Stark shift of HTeCl at 2 kV/cm

Treat HTeCl as a rigid rotor with principal axes a, b and c, ignoring nuclear spin. Its calculated dipole (B3LYP/def2-TZVPPD) is 1.91 D along the a axis and 0.16 D along the b axis. With no angular momentum about the field, a state is a function of the field's direction n = (x, y, z) in the frame (a, b, c). In GHz, with its rounded rotational constants, a coupling of 0.5034 per D·kV/cm and L = −i n×∇ on the unit sphere,

H = 183 L_x² + 3.274 L_y² + 3.217 L_z² − 1.92x − 0.16y.

Bound its lowest eigenvalue E, and how well 2 kV/cm orients the dipole. All claims are about this model, not about experiment.

Bounds, including derived ones and any figure marked "at least", are rounded outwards (lower ones down, upper ones up), and the field term's minimum is rounded down. Gaps and percentages come from the printed bounds.

The field term alone gives E ≥ −1.92666. To use the kinetic energy, take Barta's bound E ≥ min Hψ/ψ with ψ = exp(k·n). The linear part of this local energy is (6.491k_x − 1.92)x + (186.217k_y − 0.16)y, when k_z = 0, and the rest is −183(n×k)_x² − 3.274(n×k)_y² − 3.217(n×k)_z². Cancelling the linear part, with k ≈ (0.296, 0.000859, 0), proves E ≥ −0.287. The better choice k = (0.28, 0.00086, 0) has

Hψ/ψ ≈ −0.10252x + 0.00015y − 2×10⁻⁶ x² + 0.00155xy − 0.25221y² − 0.25682z².

Add 0.2569(x² + y² + z² − 1), which is zero, and complete the squares:

0.2569(x + 0.003015y − 0.1995)² + 0.004685(y + 0.04864)² + 8.305×10⁻⁵ z² − 0.26714.

Done in exact fractions, this gives E ≥ −0.2672.

From above, k = (0.29, 0.0009, 0) has |⟨n⟩| = coth 2|k| − 1/(2|k|) = 0.1891328, with |k| = 0.2900014, and energy (0.1891328/0.2900014)(3.2455·0.29² + 93.1085·0.0009² − 1.92·0.29 − 0.16·0.0009). Hence E ≤ −0.18516.

For a convergent ladder, keep the spherical harmonics up to J, and within the rest replace the field term by its minimum, about −1.92666. That lowers H and leaves only shell J + 1 coupled; higher shells lie above 3.217(J + 2)(J + 3) − 1.92666. At J = 0 the coupled levels solve E = −1.92²/[3(4.564 − E)] − 0.16²/[3(184.290 − E)], the rest of shell 1 lies at 184.347, and the bound is the least of all these.

J | lower | Ritz (upper) | gap/|E| | time
0 | −0.26 | 0 | 140% | 5 ms
1 | −0.1857 | −0.1841 | 0.86% | 5 ms
2 | −0.1854859 | −0.1854840 | 0.0010% | 7 ms
3 | −0.18548576 | −0.18548575 | 5.4×10⁻⁶% | 6 ms

So the exponentials miss E by 44% from below and 0.18% from above, and the ladder passes them at J = 0 and J = 2. Second-order perturbation theory, −(1.92²/6.491 + 0.16²/186.217)/3 = −0.18935, is too low by at least 0.0038. Harmonic libration about the field, with quanta 3.521 and 4.170, gives half their sum less 1.92666, or 1.9188, too high by at least 2.1. Taken alone, the dipole along a gives [−0.18545, −0.18544] and the dipole along b gives [−4.5826×10⁻⁵, −4.5824×10⁻⁵]; their sum is too low by at least 6.4×10⁻⁸.

E is concave in the field, and its slope against the relative field is −√(1.92² + 0.16²)⟨cos⟩, for the angle between dipole and field. At 1.98 and 2.02 kV/cm it is at least −0.181867 and −0.189139, against at most −0.185485 midway. So (−0.181867 + 0.185485)/0.01 ≤ √(1.92² + 0.16²)⟨cos⟩ ≤ (−0.185485 + 0.189139)/0.01, and for HTeCl ⟨cos⟩ lies in [0.1877, 0.1897]. The last Ritz state has ⟨n⟩ = (0.189, 0.001, 0), uncertified, for a dipole along (0.997, 0.083, 0). The next eigenvalue of this H, 6.491 above E without a field, lies in [6.600594, 6.600595] by the last row's matrices, which is 6.78607 to 6.78609 above it.

Gaps and ratios use the printed bounds unless stated. Intermediate decimals and uncertified values are each rounded from full precision, but the libration estimate uses the printed ones. The comparisons with E use the table's best bounds, which are tighter than the worked exponentials'.